Two biased qubits with XY exchange, and one mode with anisotropic coupling

With Pauli matrices X, Y, Z and an untruncated oscillator a, in units of a's quantum,
H = 0.5(X₁ + Z₁ + X₂ + Z₂) + X₁X₂ + Y₁Y₂ + a†a + [(X₁ − X₂ − 0.5i(Y₁ − Y₂))a† + h.c.].
Bound the ground energy E from below, by sums of squares and by constraints on the ground state's moments.

Bounds are rounded outwards (lower ones down, upper ones up). Gaps and percentages come from the printed numbers, unless stated otherwise.

H is real and commutes with the relabelling (2 → 1, 1 → 2, a → −a). A Ritz state with up to 20 quanta gives E ≤ −5.1654554, which is S ≈ 3.17 below the uncoupled level at −2.000. Dropping the square A†A with A = X₁ − X₂ − 0.5i(Y₁ − Y₂) + a leaves −2.5 + 0.5(X₁ − Z₁ + X₂ − Z₂) + 3X₁X₂ + 1.5Y₁Y₂, so E ≥ −7.0000, a gap of 0.58 S.

Any other squares A†A may be dropped too, if what remains acts on the qubits alone. Letting A combine a, a† and qubit operators of the same symmetry gives −5.4331, closing 85% of that gap. Further terms in A, the best pair first, with the runners-up in brackets:
Z₁Z₂a and Z₁Z₂a†: −5.1981, 98% closed (in their place, the pair with Y₁Y₂a would reach about −5.2036 and that with X₁X₂a −5.4181).

Pruned and rounded, such a certificate is H = R + Σ Qᵢⱼvᵢ†vⱼ, with Q positive semidefinite and given by its lower triangle:
v = (X₁ − X₂, i(Y₁ − Y₂), X₁Z₂ − Z₁X₂, i(Y₁Z₂ − Z₁Y₂), a, a†, Z₁Z₂a, Z₁Z₂a†),
Q = [0.513; −0.088, 0.319; 0.036, −0.311, 0.319; −0.138, 0.036, −0.088, 0.513; 0.466, −0.155, 0.095, −0.034, 0.462; 0.034, 0.095, −0.095, −0.034, 0, 0.038; −0.034, 0.095, −0.155, 0.466, 0.038, 0, 0.462; −0.034, −0.095, 0.095, 0.034, 0, −0.038, 0, 0.038].
Expanding reproduces H's terms with oscillators, here up to adjoints and relabelling:
X₁a: 0.466 + 0.034 + 0.466 + 0.034 = 1
iY₁a: 0.155 + 0.095 + 0.155 + 0.095 = 0.5
a†a: 0.462 + 0.038 + 0.462 + 0.038 = 1
X₁Z₂a: 0.095 − 0.095 + 0.095 − 0.095 = 0
iY₁Z₂a: 0.034 − 0.034 + 0.034 − 0.034 = 0
Z₁Z₂a†a: 2·0.038 − 2·0.038 = 0
What remains is R = −3.404 + 0.5(X₁ + X₂) + 0.004(Z₁ + Z₂) + 1.808X₁X₂ + 1.724Y₁Y₂ − 1.72Z₁Z₂, whose lowest eigenvalue gives E ≥ −5.216. This short version closes 97% of the first gap.

Allowing every A that is linear in the oscillator is the same as minimizing ⟨H⟩ over moments of degree 2 with all ⟨A†A⟩ ≥ 0, and gives −5.1981. An eigenstate also has ⟨[H, O]⟩ = 0, which that optimum violates. Of the most violated cases, these four gain most, with shares from unrounded bounds:
[H, X₁a] = −1 − 0.5Z₁ + X₁X₂ − 0.5iX₁Y₂ − X₁a + iY₁a − 2iZ₁Y₂a + Z₁a² − Z₁a†a has the mean 0.27. Imposed alone, it closes 48% of what is left.
[H, X₁Z₂a] = −Z₂ − 0.5(X₁X₂ + Z₁Z₂) + iX₁Y₂ − 2iY₂a − i(X₁Y₂a − Y₁Z₂a) − X₁Z₂a + X₁X₂a² − X₁X₂a†a + Z₁Z₂a² − Z₁Z₂a†a + 2i(X₁Y₂a² + X₁Y₂a†a) has the mean −0.037. Imposed alone, it closes 1.4% of what is left.
[H, iY₁Z₂a] = −0.5Z₂ − 0.5iY₁X₂ − Y₁Y₂ − Z₁Z₂ − 2X₂a + X₁Z₂a + Y₁Y₂a − Z₁Z₂a − iY₁Z₂a + i(Y₁X₂a² − Y₁X₂a†a) − 2(Y₁Y₂a² + Y₁Y₂a†a + Z₁Z₂a² + Z₁Z₂a†a) has the mean 0.27. Imposed alone, it closes under 1% of what is left.
[H, iY₁a] = −0.5 − Z₁ + iY₁X₂ + 0.5Y₁Y₂ + X₁a − Z₁a − iY₁a − 2Z₁X₂a − 2(Z₁a² + Z₁a†a) has the mean −0.037. Imposed alone, it closes under 1% of what is left.
A ground state has ⟨O†[H, O]⟩ ≥ 0 as well, since O cannot lower its energy. One case limits the fourth moment:
O = a²: ⟨2(X₁a†²a − X₂a†²a) − i(Y₁a†²a − Y₂a†²a) + 2a†²a²⟩ ≤ 0.

In the table O runs over the products whose commutator fits the degree, and ⟨Oᵢ†[H, Oⱼ]⟩ is a positive matrix.
constraints | moments | lower bound | gap/S | time
degree 2: squares | 29 | −5.1981 | 0.010 | 20 ms
and [H, O] | 29 | −5.1731 | 0.0024 | 20 ms
and O†[H, O] | 29 | −5.1731 | 0.0024 | 30 ms
degree 4: squares alone | 68 | −5.1981 | 0.010 | 50 ms
and O†[H, O] for O = a² | 68 | −5.1681 | 8.3e-4 | 30 ms
and [H, O] | 68 | −5.1672 | 5.5e-4 | 40 ms
and O†[H, O] | 68 | −5.1654632 | 2.5e-6 | 0.2 s
Squares of degree 4 alone gain nothing, as their quartic terms cannot cancel. The solver's residuals are bounded with the ground state's ‖aᵏψ‖ ≤ 3ᵏ, which follows from taking those powers for O. Maximizing ⟨H⟩ under the last row's constraints gives E ≤ −5.16480 with no trial state.

With ⟨H⟩ held below the Ritz bound, the sixth row encloses these moments of the equal mixture of ground states:
moment | first row's optimum (uncertified) | proved
⟨X₁⟩ | −0.001 | [−0.0022, −0.0015]
⟨Z₁⟩ | −0.113 | [−0.082, −0.077]
⟨X₁X₂⟩ | −0.984 | [−0.981, −0.977]
⟨Y₁Y₂⟩ | −0.188 | [−0.151, −0.147]
⟨X₁a⟩ | −1.903 | [−1.93, −1.90]
⟨iY₁a⟩ | −0.017 | [−0.07, −0.05]
⟨a²⟩ | 3.788 | [3.75, 3.78]
⟨a†a⟩ | 3.735 | [3.80, 3.86]